3-state Potts model on the NbO net, with J₁, J₂ and J₄

The infinite NbO net consists of the integer points (x, y, z) with one or two odd coordinates, with metric R² = x² + y² + z². Each site has one of 3 colours s, and H = Σ J δ(sᵢ, sⱼ), counting each pair once, with couplings labelled by symmetry class.

class | R² | example | pairs per site
1 | 1 | (1,0,0) to (1,1,0) | 2
2 | 2 | (1,0,0) to (0,1,0) | 4
4 | 4 | (0,1,0) to (2,1,0), a site at its midpoint | 2

Bound the ground-state energy per site, E₀, for (J₁, J₂, J₄) = (−4, 1, 1), (3, 2, 3) and (5, 4, 3).

With spatial averages P = ⟨δ(sᵢ, sⱼ)⟩, the energy per site is E = 2J₁P₁ + 4J₂P₂ + 2J₄P₄. An inequality that holds in every state of a small cluster can be averaged over all the cluster's symmetry images. That makes it a linear constraint on these moments in any configuration, periodic or not. Below, a, b, c, … are the values on a cluster's sites, in order, and brackets give the classes of their pairs. Each step adds a constraint that the last optimum violates, and minimizes E again. The steps were picked from a wider search, with the final certificate known.

For (−4, 1, 1), E = −8P₁ + 4P₂ + 2P₄. Term by term, E ≥ −8 at the moments (P₁, P₂, P₄) = (1, 0, 0).
On the right triangle a (1,0,0), b (0,1,0), c (1,1,0) [ac, bc in class 1; ab in 2], weights 1, 1, −1 give ⟨Σ N²⟩ = 3 − 4P₁ + 2P₂ ≥ 1, or L₁ = 1 − 2P₁ + P₂ ≥ 0. Here N is the total weight of the sites of one colour, and 3 integers with a given sum have the least Σ N² when as equal as possible. It was −1 at the last optimum; now linear programming gives E ≥ −4 at (1, 1, 0).
On the straight row a (0,1,0), b (1,1,0), c (2,1,0) [ab, bc in 1; ac in 4], weights 1, −1, 1 give ⟨Σ N²⟩ = 3 − 4P₁ + 2P₄ ≥ 1, or L₂ = 1 − 2P₁ + P₄ ≥ 0. It was −1, but (1/2, 0, 0) still reaches −4.
On a (1,0,0), b (0,1,0), c (1,1,0), d (2,1,0) [ac, bc, cd in 1; ab, ad in 2; bd in 4], weights 1, 1, −1, 1 give ⟨Σ N²⟩ = 4 − 6P₁ + 4P₂ + 2P₄ ≥ 1+1, or L₃ = 1 − 3P₁ + 2P₂ + P₄ ≥ 0. It was −1/2; now E ≥ −10/3 at (2/3, 1/3, 1/3).
On the centred square a (1,0,0), b (0,1,0), c (1,1,0), d (2,1,0), e (1,2,0) [ac, bc, cd, ce in 1; ab, ad, be, de in 2; ae, bd in 4], weights 1, 1, −2, 1, 1 give ⟨Σ N²⟩ = 8 − 16P₁ + 8P₂ + 4P₄ ≥ 1+1, or L₄ = 3 − 8P₁ + 4P₂ + 2P₄ ≥ 0. It was −1/3; now E ≥ −3 at (3/4, 1/2, 1/2).
The certificate is E + 3 = L₄, in which no term is negative. From above, a search of periodic cells suggests colour 1 at (0,0,1), (1,0,1), (1,0,2); colour 2 at (1,0,0), (1,1,0), (0,1,2); otherwise colour 3, with periods (1,1,1), (2,0,−2), (0,2,−2) (9-site cell). Per cell 9 of 18, 9 of 36 and 0 of 18 pairs are alike, and the moments are (1/2, 1/4, 0), so E₀ = −3.
Relative to the ordering energy (a uniformly random configuration’s energy minus this one’s), −2/3 + 3 = 7/3, the gap went 214%, 43%, 43%, 14%, 0, and dropping one constraint reopens it to 14% (L₄). The simpler choice of colour 1 at (0,1,0), (0,1,1); colour 2 at (0,0,1), (1,0,1); otherwise colour 3, with periods (2,0,0), (0,2,0), (0,0,2) (6-site cell) has moments (1/2, 0, 1), so the certificate's nonzero term is L₄ = 1, and it lies 1 above the lower bound.

For (3, 2, 3), E = 6P₁ + 8P₂ + 6P₄. With L₁ to L₄, E ≥ 0 at (0, 0, 0).
On the square a (1,0,0), b (0,1,0), c (2,1,0), d (1,2,0) [ab, ac, bd, cd in 2; ad, bc in 4], unit weights give ⟨Σ N²⟩ = 4 + 8P₂ + 4P₄ ≥ 4+1+1, or L₅ = −1 + 4P₂ + 2P₄ ≥ 0. It was −1; now E ≥ 2 at (0, 1/4, 0).
On the sites of L₃, unit weights give ⟨Σ N²⟩ = 4 + 6P₁ + 4P₂ + 2P₄ ≥ 4+1+1, or L₆ = −1 + 3P₁ + 2P₂ + P₄ ≥ 0. It was −1/2; now E ≥ 3 at (1/6, 1/4, 0).
On the sites of L₄, unit weights give ⟨Σ N²⟩ = 5 + 8P₁ + 8P₂ + 4P₄ ≥ 4+4+1, or L₇ = −1 + 2P₁ + 2P₂ + P₄ ≥ 0. It was −1/6; now E ≥ 7/2 at (1/4, 1/4, 0).
The certificate is E − 7/2 = (1/2)L₅ + 3L₇ + 2P₄. Take colour 1 at (0,1,0), (1,0,1), (0,1,1), (1,0,2); colour 2 at (1,0,0), (0,0,1), (1,1,2), (0,1,3); otherwise colour 3, with periods (2,2,0), (2,0,2), (0,2,2) (12-site cell). Per cell 6 of 24, 12 of 48 and 0 of 24 pairs are alike, which matches the optimum, so E₀ = 7/2.
Relative to the ordering energy, 20/3 − 7/2 = 19/6, the gap went 111%, 47%, 16%, 0, and dropping one constraint reopens it to 9.5% (L₅) or 16% (L₇). For general couplings the multipliers are (2J₂ − J₁)/2 on L₅, J₁ on L₇ and 2J₄ − 2J₂ on P₄. Varying J₄ alone, the proof holds for J₄ ≥ 2.

For (5, 4, 3), E = 10P₁ + 16P₂ + 6P₄. With L₁ to L₇, E ≥ 11/2 at (1/4, 0, 1/2).
On a (1,0,0), b (0,1,0), c (2,1,0), d (1,2,0), e (0,0,1), f (2,0,1), g (0,2,1), k (1,0,2), l (0,1,2), with [ab] for δ(a, b), add these lines, whose means follow the arrows:
  2([ab] + [ac] + [ae] + [af] + [bd] + [be] + [bg] + [cd] + [ek] + [el] + [fk] + [gl]) + [cf] + [dg] + [kl] → 27P₂
  [ad] + [ak] + [bc] + [bl] + [ef] + [eg] → 6P₄
Over 3⁹ states the least sum is 4, so L₈ = −4 + 27P₂ + 6P₄ ≥ 0. It was −1; now E ≥ 17/3 at (1/6, 0, 2/3).
The certificate is E − 17/3 = 5L₇ + (1/6)L₈ + (3/2)P₂. Take colour 1 at (1,1,0), (0,0,1), (1,1,2), (0,0,3); colour 2 at (0,1,0), (1,0,1), (1,0,2), (0,1,3); otherwise colour 3, with periods (2,0,0), (0,2,0), (0,0,4) (12-site cell). Per cell 4 of 24, 0 of 48 and 16 of 24 pairs are alike, which matches the optimum, so E₀ = 17/3.
Relative to the ordering energy, 32/3 − 17/3 = 5, the gap went 3.3%, 0, and dropping one constraint reopens it to 15% (L₇) or 3.3% (L₈). As P₄ = 2/3 + (1/6)L₈ − (9/2)P₂, any configuration within ε of E₀ has 2/3 − 3ε ≤ P₄ ≤ 2/3 + ε.

The searches whose results were kept took 0.7 s.